Order of two Bloch levels at k = (0, 0, 1) in a face-centred orthorhombic lattice with space group Fmm2

A particle in the infinite continuum has H = −∇² + V, with

V = −3 C₁ − 2.5 C₂
C₁ = cos x cos y sin z
C₂ = cos x cos 3y cos z

The coordinates are the phases bᵢ·r of the conventional cell's reciprocal basis, so ∇² = ∂x² + 0.75∂y² + 1.25∂z², with energies in units of ħ²b₁²/2m. Reciprocal vectors G = (h, j, l) have integer entries that are all even or all odd, and |G|² = h² + 0.75j² + 1.25l².

At Bloch vector k = (0, 0, 1), sector A is even under (x, y, z) → (x, −y, z), and odd under (−x, y, z). Sector B is even under (−x, y, z), and odd under (−x, −y, z). Bound their lowest levels, E_A and E_B, and Δ = E_B − E_A.

Bounds are rounded outwards (lower ones down, upper ones up). Percentages, and bounds on Δ for this V, come from the printed numbers.

Term by term V ≥ −(3×1 + 2.5×1) = −5.5, and subdividing the cell proves V ≥ v = −3.91.

Sector A has symmetrized waves of kinetic energy 1.75, 5.25, 5.25, …, of which ten are needed.

function | kinetic energy t | mean square
f₁ = sin x cos y | 1.75 | 1/4
f₂ = sin 2x sin z | 5.25 | 1/4
f₃ = sin x cos y cos 2z | 6.75 | 1/8
f₄ = sin 2x cos 2y sin z | 8.25 | 1/8
f₅ = sin 2x cos 2y cos z | 8.25 | 1/8
f₆ = sin 3x cos y | 9.75 | 1/4
f₇ = sin x cos 3y sin 2z | 12.75 | 1/8
f₈ = sin 3x cos y cos 2z | 14.75 | 1/8
f₉ = sin 2x cos 4y cos z | 17.25 | 1/8
f₁₀ = sin 3x cos 3y sin 2z | 20.75 | 1/8

C₁f₁ = (1/4) f₂ + (1/4) f₄
C₂f₁ = (1/4) f₅ + (1/4) f₉
Vf₁ = −0.75 f₂ − 0.75 f₄ − 0.625 f₅ − 0.625 f₉
C₁f₂ = (1/4) f₁ − (1/4) f₃ + (1/4) f₆ − (1/4) f₈
C₂f₂ = (1/4) f₇ + (1/4) f₁₀
Vf₂ = −0.75 f₁ + 0.75 f₃ − 0.75 f₆ − 0.625 f₇ + 0.75 f₈ − 0.625 f₁₀

So f₁ has energy θ = 1.75, and squared couplings (after normalization) w₂ = 0.75² = 0.5625, w₄ = 0.75²/2 = 0.28125, w₅ = 0.625²/2 = 0.1953125 and w₉ = 0.625²/2 = 0.1953125. Orthogonal to f₁ and f₂, H ≥ t + v ≥ 5.25 − 3.91 = 1.34. So E = 1.33 is a lower bound if the Schur complement of H − E on f₁ and f₂ is nonnegative. Each other function lowers that by at most the product of its couplings over t + v − E, which leaves 1/4 × [[a, b], [b, c]], with
a = 0.42 − 0.4765625/3.01 − 0.1953125/12.01 ≥ 0.245
c = 3.92 − 0.28125/1.51 − 0.5625/4.51 − 0.1953125/7.51 − 0.28125/9.51 − 0.1953125/15.51 ≥ 3.54
b = −0.75
As a > 0 and ac ≥ b², E_A ≥ 1.33. From above, f₁ + u f₂ has energy (1.75 − 1.5 u + 5.25 u²)/(1 + u²), and u = 0.21 gives E_A ≤ 1.60.

Sector B starts at t = 1.75, 4.25, 4.25, …, of which twelve are needed.

function | t | mean square
g₁ = cos x sin y | 1.75 | 1/4
g₂ = sin 2y sin z | 4.25 | 1/4
g₃ = sin 2y cos z | 4.25 | 1/4
g₄ = cos x sin y sin 2z | 6.75 | 1/8
g₅ = cos x sin y cos 2z | 6.75 | 1/8
g₆ = cos x sin 3y | 7.75 | 1/4
g₇ = cos 2x sin 2y sin z | 8.25 | 1/8
g₈ = cos 2x sin 2y cos z | 8.25 | 1/8
g₉ = cos x sin 3y cos 2z | 12.75 | 1/8
g₁₀ = sin 4y cos z | 13.25 | 1/4
g₁₁ = cos 2x sin 4y cos z | 17.25 | 1/8
g₁₂ = cos x sin 5y sin 2z | 24.75 | 1/8

C₁g₁ = (1/4) g₂ + (1/4) g₇
C₂g₁ = −(1/4) g₃ − (1/4) g₈ + (1/4) g₁₀ + (1/4) g₁₁
Vg₁ = −0.75 g₂ + 0.625 g₃ − 0.75 g₇ + 0.625 g₈ − 0.625 g₁₀ − 0.625 g₁₁
C₁g₂ = (1/4) g₁ − (1/4) g₅ + (1/4) g₆ − (1/4) g₉
C₂g₂ = −(1/4) g₄ + (1/4) g₁₂
Vg₂ = −0.75 g₁ + 0.625 g₄ + 0.75 g₅ − 0.75 g₆ + 0.75 g₉ − 0.625 g₁₂

Here θ = 1.75, and w₂ = 0.75² = 0.5625, w₃ = 0.625² = 0.390625, w₇ = 0.75²/2 = 0.28125, w₈ = 0.625²/2 = 0.1953125, w₁₀ = 0.625² = 0.390625 and w₁₁ = 0.625²/2 = 0.1953125. Keeping g₁ and g₂, with E = 0.05 below 4.25 − 3.91:
a = 1.7 − 0.390625/0.29 − 0.4765625/4.29 − 0.390625/9.29 − 0.1953125/13.29 ≥ 0.185
c = 4.2 − 0.4765625/2.79 − 0.5625/3.79 − 0.28125/8.79 − 0.1953125/20.79 ≥ 3.839
b = −0.75
As a > 0 and ac ≥ b², E_B ≥ 0.05. From above, g₁ + u g₂ has energy (1.75 − 1.5 u + 4.25 u²)/(1 + u²), and u = 0.28 gives E_B ≤ 1.55.

So far −1.55 ≤ Δ ≤ 0.22, which leaves the order open. Now let P project on a sector's n functions of least kinetic energy, listed above or not. Ritz's upper bound ignores the rest. Schur's lower bound keeps the couplings to them, but lowers V to −3.91 among them. Aronszajn's lowers W = V + 3.91 ≥ 0 to WP(PWP)⁻¹PW, and also bounds the second level, which Temple's inequality needs.

sector | n | Ritz (upper) | Schur | Aronszajn | Temple | (upper − best lower)/splitting | time
A | 1 | 1.75 | 0.71 | 0.81 | no bound | 429% | 4 ms
A | 3 | 1.60 | 1.40 | 1.41 | 1.00 | 87% | 3 ms
A | 8 | 1.525 | 1.492 | 1.494 | 1.439 | 14% | 4 ms
A | 20 | 1.5039 | 1.5024 | 1.5024 | 1.4967 | 0.68% | 6 ms
A | 45 | 1.502766 | 1.502684 | 1.502685 | 1.502055 | 0.037% | 9 ms
A | 100 | 1.50269369 | 1.50269341 | 1.50269341 | 1.50268965 | 0.00013% | 22 ms
B | 1 | 1.75 | −0.20 | 0.01 | no bound | 793% | 4 ms
B | 3 | 1.42 | 1.17 | 1.18 | 0.51 | 109% | 5 ms
B | 8 | 1.331 | 1.262 | 1.265 | 1.088 | 30% | 5 ms
B | 18 | 1.298 | 1.279 | 1.279 | 1.206 | 8.7% | 6 ms
B | 41 | 1.28355 | 1.28338 | 1.28338 | 1.28162 | 0.078% | 10 ms
B | 91 | 1.2834050 | 1.2834002 | 1.2834002 | 1.2833222 | 0.0022% | 23 ms
B | 204 | 1.28340060 | 1.28340059 | 1.28340059 | 1.28340049 | 4.6×10⁻⁶% | 91 ms

Hence −0.21929310 ≤ Δ ≤ −0.21929281, and B is lower. Among all the levels at this k (uncertified), E_A is band 4 and E_B is band 3.

First-order perturbation theory gives Δ = 0, missing the splitting. Second order gives 1.75 − 0.5625/3.5 − 0.4765625/6.5 − 0.1953125/15.5 ≈ 1.50337 for A, which is provably too high, by about 0.31% of |Δ|. For B it gives 1.75 − 0.953125/2.5 − 0.4765625/6.5 − 0.390625/11.5 − 0.1953125/15.5 ≈ 1.24886, which is provably too low, by about 16% of |Δ|.

With λV in place of V, the two unrounded second-order sums predict Δ ≈ −0.2545 λ².

λ | predicted | certified Δ
−1 | −0.255 | [−0.220, −0.219]
0.25 | −0.0159 | [−0.0158, −0.0157]
0.5 | −0.0636 | [−0.0612, −0.0611]
1 | −0.255 | [−0.220, −0.219]
2 | −1.02 | [−0.629, −0.628]
4 | −4.07 | [−1.11, −1.10]